Rabi model with a Stark term and a Kerr term: fourth level of a sector

A doublet (σz = ±1, σ₊ = σ₋† = |↑⟩⟨↓|) couples to an untruncated oscillator a. In units of a's quantum,
H = a†a + 0.1σz − 0.25σz a†a + 0.02a†²a² + (a + a†)(σ₊ + σ₋).
Enclose the fourth-lowest eigenvalue E among the states that H connects to |0,↓⟩ (no quanta).

Bounds are rounded outwards (lower ones down, upper ones up). Gaps come from the printed numbers.

aσ₊ annihilates |0,↓⟩, and a†σ₊ and a†σ₋ alternately generate |0,↓⟩, |1,↑⟩, |2,↓⟩, |3,↑⟩, |4,↓⟩, …. In this chain d(n) = ⟨n|H|n⟩ and β(n) = ⟨n−1|H|n⟩², counting sites from 0.
|2j,↓⟩: d(2j) = 2j − 0.1 + 0.25(2j) + 0.02(2j)(2j−1) = 0.08j² + 2.46j − 0.1, β(2j) = 2j.
|2j+1,↑⟩: d(2j+1) = (2j+1) + 0.1 − 0.25(2j+1) + 0.02(2j+1)(2j) = 0.08j² + 1.54j + 0.85, β(2j+1) = 2j+1.
Thus d = −0.1, 0.85, 2.44, 2.47, 5.14, 4.25, 8, 6.19, … and β = 0, 1, 2, 3, 4, 5, 6, 7, ….

For any weight q > 0, a link can lower the energy by at most qψ(n)² + (β/q)ψ(n−1)², by a completed square. So H ≥ diag R, with R(n) = d(n) − q(n) − β(n+1)/q(n+1) and q(0) = 0. For the tail, q(2j) = 0.8(2j) and q(2j+1) = 0.4(2j+1) give
R(2j) = 0.08j² + 2.46j − 0.1 − 0.8(2j) − 2.5 = 0.08j² + 0.86j − 2.6,
R(2j+1) = 0.08j² + 1.54j + 0.85 − 0.4(2j+1) − 1.25 = 0.08j² + 0.74j − 0.8.
Beyond site 11, R(n) ≥ R(12) = 5.44 ≥ x = 2.07, so there the pivots of H − x, eliminated inwards by p(n) = d(n) − x − β(n+1)/p(n+1), are at least q(n). From q(12) = 9.6, rounding down:
p(11): 8.48 − 12/9.6 → 7.23
p(10): 12.13 − 11/7.23 → 10.608
p(9): 6.22 − 10/10.608 → 5.277
p(8): 8.95 − 9/5.277 → 7.244
p(7): 4.12 − 8/7.244 → 3.015
p(6): 5.93 − 7/3.015 → 3.608
p(5): 2.18 − 6/3.608 → 0.517
p(4): 3.07 − 5/0.517 → −6.602
p(3): 0.4 + 4/6.602 → 1.005
p(2): 0.37 − 3/1.005 → −2.616
p(1): −1.22 + 2/2.616 → −0.456
p(0): −2.17 + 1/0.456 → 0.022
With three negative pivots, Sylvester's law of inertia allows at most three levels below x, so E ≥ 2.07.

Cutting the chain after site 11 can only raise each level (Ritz). At x = 2.072, rounding up:
p(11): 8.478 → 8.478
p(10): 12.128 − 11/8.478 → 10.831
p(9): 6.218 − 10/10.831 → 5.295
p(8): 8.948 − 9/5.295 → 7.249
p(7): 4.118 − 8/7.249 → 3.015
p(6): 5.928 − 7/3.015 → 3.607
p(5): 2.178 − 6/3.607 → 0.515
p(4): 3.068 − 5/0.515 → −6.64
p(3): 0.398 + 4/6.64 → 1.001
p(2): 0.368 − 3/1.001 → −2.629
p(1): −1.222 + 2/2.629 → −0.461
p(0): −2.172 + 1/0.461 → −0.002
Four are negative, so E < 2.072.

Likewise, with more digits and enough sites to converge, for levels 1 to 5:
level | uncoupled | lower | upper
1 | −0.1 | −1.0457 | −1.0456
2 | 0.85 | 0.0142 | 0.0143
3 | 2.44 | 1.1160 | 1.1161
4 | 2.47 | 2.0713 | 2.0714
5 | 4.25 | 3.5112 | 3.5113
Levels 3 and 4 stay at least 0.955 apart.

Levels 3 to 5 have the mean spacing D ≈ 1.20. Each row is a separate certificate, whose pivots keep more digits than the worked ones.
last site kept | lower (pivots) | upper (chain cut there) | gap/D | time
3 | −0.56 (tail) | 4.51 | 4.2 | 4 ms
4 | 0.70 (tail) | 3.85 | 2.6 | 3 ms
6 | 2.04 | 2.33 | 0.24 | 4 ms
9 | 2.0696 | 2.0752 | 0.0047 | 4 ms
11 | 2.071343 | 2.071441 | 8.2e-5 | 4 ms
14 | 2.071379047 | 2.071379117 | 5.8e-8 | 4 ms
(tail): set by the least R further out.

The uncertified eigenvector's largest weights are 28% on |5,↑⟩, 19% on |1,↑⟩ and 17% on |3,↑⟩, with ⟨a†a⟩ ≈ 3.92 and ⟨σz⟩ ≈ 0.487.